Proving the ground-state spin of an eight-site piece of the triangular lattice as the repulsion varies

The sites, with one orbital each, lie on a triangular grid:

 1   2   3
   4       5
     6   7   8

The 10 nearest-neighbour bonds are 1–2–3, 6–7–8, 1–4, 2–4, 3–5, 4–6, 5–7 and 5–8. The Hamiltonian is H = −t Σ hᵢⱼ + Σ εᵢnᵢ + U Σ nᵢ↑nᵢ↓, where hᵢⱼ = Σσ (c†ᵢσ cⱼσ + h.c.) hops along a bond. Here t = 1, so energies are in units of t. The site energy εᵢ is −3 on sites 2, 4, 5 and 7, and 0 elsewhere.

E(S) is the finite model's lowest energy with 10 electrons and total spin S. Which spin is lowest at each point of 3 ≤ U ≤ 8?

Lower bounds are rounded down, intervals where the spin is proved are rounded inwards, and those that contain a crossing outwards. Percentages come from the printed intervals.

The one-electron levels are −4.828, −4.449, −2.732, −2, 0, 0.449, 0.732 and 0.828, so 10 free electrons close a shell below a gap of 0.449. Values on a grid prove nothing in between, but each E is a minimum of functions linear in U, and so is concave. It therefore lies above the chord through any two lower bounds, between their points, and below the straight line ⟨H(U)⟩ of any one trial state, whose slope is that state's number of doubly occupied sites. The lower bounds below come from verified Cholesky factorizations (the numbers of multiplets are 1176 for S = 0 and 1512 for S = 1; 8.2 s in all), and the lines from the lowest state at each point, rounded upwards.

U | E(0) ≥ | line above E(0) | E(1) ≥ | line above E(1) | other spins ≥
3 | −18.2201 | −26.933 + 2.9044U | −18.0277 | −26.6077 + 2.8601U | −16.9776
4 | −15.4234 | −26.1983 + 2.6938U | −15.2709 | −25.9004 + 2.6574U | −14.6338
5 | −12.8222 | −25.393 + 2.5142U | −12.7035 | −25.1157 + 2.4825U | −12.3865
5.6 | −11.3419 | −24.9035 + 2.4218U | −11.3034 | −23.6263 + 2.2006U | −11.0726
5.78 | −10.9084 | −24.7573 + 2.3961U | −10.9083 | −23.5652 + 2.1898U | −10.6825
6 | −10.3846 | −24.5793 + 2.3659U | −10.4279 | −23.4937 + 2.1777U | −10.2078
8 | −6.0333 | −22.7945 + 2.0952U | −6.1554 | −22.9874 + 2.1041U | −5.9763

The lines above E(1) from U = 6 and 8 meet at U ≈ 6.8791, at a height of −8.5131. The nearest rival chord, under E(0), is at −8.4720 there and clears both ends too, so S = 1 on that whole interval. Between U = 5.6 and 5.78, the chord under E(1) minus the line −24.9035 + 2.4218U above E(0) goes from 0.03802 to −0.002804, which gives S = 0 from 5.6 up to 5.767. Between U = 6 and 5.78, the chord under E(0) minus the line −23.4937 + 2.1777U above E(1) goes from 0.0429 to −0.001806, which gives S = 1 from 6 down to 5.789. The points were chosen one at a time, each near the middle of a long stretch that was still open. Using every interval's chords and the lines from its two ends, they decide this much:

point added | proved | share of the range left open
3 and 8 | S = 0 on (3, 3.36); S = 1 on (7.64, 8) | 86%
6 | S = 0 on (3, 3.51); S = 1 on (5.91, 8) | 48%
5 | S = 0 on (3, 3.79) and (4.2, 5.51); S = 1 on (5.84, 8) | 15%
4 | S = 0 on (3, 5.51); S = 1 on (5.84, 8) | 6.6%
5.6 | S = 0 on (3, 5.763); S = 1 on (5.801, 8) | 0.76%
5.78 | S = 0 on (3, 5.7777); S = 1 on (5.7813, 8) | 0.072%

The singlet and the triplet cross somewhere in 5.7777 ≤ U ≤ 5.7813. At U = 5.78 their lines' slopes are 2.3961 and 2.1898, so raising U favours the triplet.